The cost of spin 5 in Hf⁴⁶⁺

In atomic units and in the continuum, 26 electrons around a fixed charge 72 have H = Σ (pᵢ²/2 − 72/rᵢ) + Σ 1/rᵢⱼ, with 325 pairs. E is the lowest energy, and E′ the lowest with 18 spins up and 8 down (total spin at least 5). Bound Δ = E′ − E.

Final and intermediate bounds are rounded outwards (lower ones down, upper ones up), with their coefficients rounded in the safe direction. Percentages come from the printed numbers.

1. Bare shells. Each spin has n² places at −2592/n². Freely filled, the shells hold 2, 8, 16. At spin 5 they hold 1, 4, 9, 4 up and 1, 4, 3 down. Without repulsion,
E ≥ −2592·(2 + 8/4 + 16/9) = −14976,
E′ ≥ −2592·(2 + 8/4 + 12/9 + 4/16) = −14472.

2. Screened shells. Let v = δ/(e^(δr) − 1). Lowering the centrifugal 1/r² to v² + δv makes −72v solvable (Eckart), with levels −(72/n − nδ/2)²/2 for all ℓ < n. Once n²δ ≥ 144 a level counts as 0, which is higher. The two fillings give at least
S = −(72 − δ/2)² − 4(36 − δ)² − 8(24 − 3δ/2)² = −14976 + 936δ − 89δ²/4;
S′ = −(72 − δ/2)² − 4(36 − δ)² − 6(24 − 3δ/2)² = −13824 + 792δ − 71δ²/4, if δ ≥ 9, which unbinds n = 4 and leaves 4 of the 26 at zero energy.
A cloud with potential Q(1/r − v) turns p²/2 − 72/r into Q/72 of the screened operator plus 1 − Q/72 of the bare one, and each is filled separately.

3. Onsager's inequality. The kernel (1 − e^(−μr))/r < 1/r is positive definite, and completing its square about a potential u(r)/r with u(0) = 0 gives Σ 1/rᵢⱼ ≥ Σ u(rᵢ)/rᵢ − ½∫(u′² + u″²/μ²)dr − 13μ. For u = Q(1 − rv) the integral term is Q²(δ + δ³/(5μ²))(15 − π²)/36, and (15 − π²)/36 < 1/7. Here and below, the rows show each energy's best Q from a scan of integers, and one other.
Q = 26, μ = 1.4δ: E ≥ (13/36)S − (23/36)·14976 − (676/7 + 676/(35·1.4²) + 26·1.4/2)δ ≥ −14976 + 213.3δ − 8.035δ², at least −13562 for δ = 13.
Q = 29, μ = 1.5δ: E ≥ (29/72)S − (43/72)·14976 − (841/7 + 841/(35·1.5²) + 26·1.5/2)δ ≥ −14976 + 226.6δ − 8.962δ², at least −13545 for δ = 13.
Q = 26, μ = 1.4δ: E′ ≥ (13/36)S′ − (23/36)·14472 − (676/7 + 676/(35·1.4²) + 26·1.4/2)δ ≥ −14238 + 161.3δ − 6.410δ², at least −13225 for δ = 13.
Q = 28, μ = 1.5δ: E′ ≥ (7/18)S′ − (11/18)·14472 − (784/7 + 784/(35·1.5²) + 26·1.5/2)δ ≥ −14220 + 166.5δ − 6.903δ², at least −13217 for δ = 12.

4. Trial states. For this bound, take the fillings 1s² 2p⁶ 2s² 3d¹⁰ 3s² 3p⁴ and 1s² 2p⁶ 2s² 3d⁸ 3s¹ 3p³ 4f⁴, which needn't be the atom's own. Average over determinants and drop exchange. By Newton's theorem each pair repels by at most ⟨1/r⟩ of its later member, so each subshell sees a point charge Z* and can be hydrogenic. Within a nodeless one there is a further factor 1 − C(4n, 2n)/16ⁿ, at most 5/8 for 1s, 0.73 for 2p, 0.78 for 3d and 0.81 for 4f. Some combination of hydrogenic 2p and 3p is orthogonal to the 2p already chosen, and serves as 3p with energy at most −Z*²/18; likewise for 2s and 3s.
1s²: Z* = 72 − 5/16 = 71.6875, energy −2·71.6875²/2 ≤ −5139
2p⁶: Z* = 72 − 2 − 2.5·0.73 = 68.175, energy −6·68.175²/8 ≤ −3485
2s²: Z* = 72 − 8 − 0.5 = 63.5, energy −2·63.5²/8 ≤ −1008
3d¹⁰: Z* = 72 − 10 − 4.5·0.78 = 58.49, energy −10·58.49²/18 ≤ −1900
3s²: Z* = 72 − 20 − 0.5 = 51.5, energy −2·51.5²/18 ≤ −294
3p⁴: Z* = 72 − 22 − 1.5 = 48.5, energy −4·48.5²/18 ≤ −522
The sum gives E ≤ −12348.
1s²: Z* = 72 − 5/16 = 71.6875, energy −2·71.6875²/2 ≤ −5139
2p⁶: Z* = 72 − 2 − 2.5·0.73 = 68.175, energy −6·68.175²/8 ≤ −3485
2s²: Z* = 72 − 8 − 0.5 = 63.5, energy −2·63.5²/8 ≤ −1008
3d⁸ (5↑, 3↓): Z* = 72 − 10 − 3.5·0.78 = 59.27, energy −8·59.27²/18 ≤ −1561
3s¹ (1↑, 0↓): Z* = 72 − 18 = 54, energy −54²/18 = −162
3p³ (3↑, 0↓): Z* = 72 − 19 − 1 = 52, energy −3·52²/18 ≤ −450
4f⁴ (4↑, 0↓): Z* = 72 − 22 − 1.5·0.81 = 48.785, energy −4·48.785²/32 ≤ −297
The sum gives E′ ≤ −12102.

Result: Δ ≥ 12348 − 13217 = −869 and Δ ≤ 13545 − 12102 = 1443. The first says less than the trivial Δ ≥ 0, so these bounds don't exclude spin 5 from the ground state. The interval from 0 to 1443 is 286% as wide as the bare value of Δ, which step 1 puts at 14976 − 14472 = 504. A numerical mean field gives −12745 and −12472, so Δ ≈ 273 (uncertified).

Second case. E is the lowest energy, and E′ the lowest with 15 spins up and 11 down (total spin at least 2).

1. Bare shells. Each spin has n² places at −2592/n². Freely filled, the shells hold 2, 8, 16. At spin 2 they hold 1, 4, 9, 1 up and 1, 4, 6 down. Without repulsion,
E ≥ −2592·(2 + 8/4 + 16/9) = −14976,
E′ ≥ −2592·(2 + 8/4 + 15/9 + 1/16) = −14850.

2. Screened shells. The two fillings give at least
S = −(72 − δ/2)² − 4(36 − δ)² − 8(24 − 3δ/2)² = −14976 + 936δ − 89δ²/4;
S′ = −(72 − δ/2)² − 4(36 − δ)² − (15/2)(24 − 3δ/2)² = −14688 + 900δ − 169δ²/8, if δ ≥ 9, which unbinds n = 4 and leaves 1 of the 26 at zero energy.

3. Onsager's inequality. The kernel (1 − e^(−μr))/r < 1/r is positive definite, and completing its square about a potential u(r)/r with u(0) = 0 gives Σ 1/rᵢⱼ ≥ Σ u(rᵢ)/rᵢ − ½∫(u′² + u″²/μ²)dr − 13μ.
Q = 26, μ = 1.4δ: E ≥ (13/36)S − (23/36)·14976 − (676/7 + 676/(35·1.4²) + 26·1.4/2)δ ≥ −14976 + 213.3δ − 8.035δ², at least −13562 for δ = 13.
Q = 29, μ = 1.5δ: E ≥ (29/72)S − (43/72)·14976 − (841/7 + 841/(35·1.5²) + 26·1.5/2)δ ≥ −14976 + 226.6δ − 8.962δ², at least −13545 for δ = 13.
Q = 26, μ = 1.4δ: E′ ≥ (13/36)S′ − (23/36)·14850 − (676/7 + 676/(35·1.4²) + 26·1.4/2)δ ≥ −14792 + 200.3δ − 7.629δ², at least −13478 for δ = 13.
Q = 30, μ = 1.6δ: E′ ≥ (5/12)S′ − (7/12)·14850 − (900/7 + 900/(35·1.6²) + 26·1.6/2)δ ≥ −14783 + 215.5δ − 8.803δ², at least −13465 for δ = 12.

4. Trial states.
1s²: Z* = 72 − 5/16 = 71.6875, energy −2·71.6875²/2 ≤ −5139
2p⁶: Z* = 72 − 2 − 2.5·0.73 = 68.175, energy −6·68.175²/8 ≤ −3485
2s²: Z* = 72 − 8 − 0.5 = 63.5, energy −2·63.5²/8 ≤ −1008
3d¹⁰: Z* = 72 − 10 − 4.5·0.78 = 58.49, energy −10·58.49²/18 ≤ −1900
3s²: Z* = 72 − 20 − 0.5 = 51.5, energy −2·51.5²/18 ≤ −294
3p⁴: Z* = 72 − 22 − 1.5 = 48.5, energy −4·48.5²/18 ≤ −522
The sum gives E ≤ −12348.
1s²: Z* = 72 − 5/16 = 71.6875, energy −2·71.6875²/2 ≤ −5139
2p⁶: Z* = 72 − 2 − 2.5·0.73 = 68.175, energy −6·68.175²/8 ≤ −3485
2s²: Z* = 72 − 8 − 0.5 = 63.5, energy −2·63.5²/8 ≤ −1008
3d¹⁰: Z* = 72 − 10 − 4.5·0.78 = 58.49, energy −10·58.49²/18 ≤ −1900
3s²: Z* = 72 − 20 − 0.5 = 51.5, energy −2·51.5²/18 ≤ −294
3p³ (3↑, 0↓): Z* = 72 − 22 − 1 = 49, energy −3·49²/18 ≤ −400
4s¹ (1↑, 0↓): Z* = 72 − 25 = 47, energy −47²/32 ≤ −69
The sum gives E′ ≤ −12295.

Result: Δ ≥ 12348 − 13465 = −1117 and Δ ≤ 13545 − 12295 = 1250. The first says less than the trivial Δ ≥ 0, so these bounds don't exclude spin 2 from the ground state. The interval from 0 to 1250 is 992% as wide as the bare value of Δ, which step 1 puts at 14976 − 14850 = 126. A numerical mean field gives −12745 and −12683, so Δ ≈ 62 (uncertified).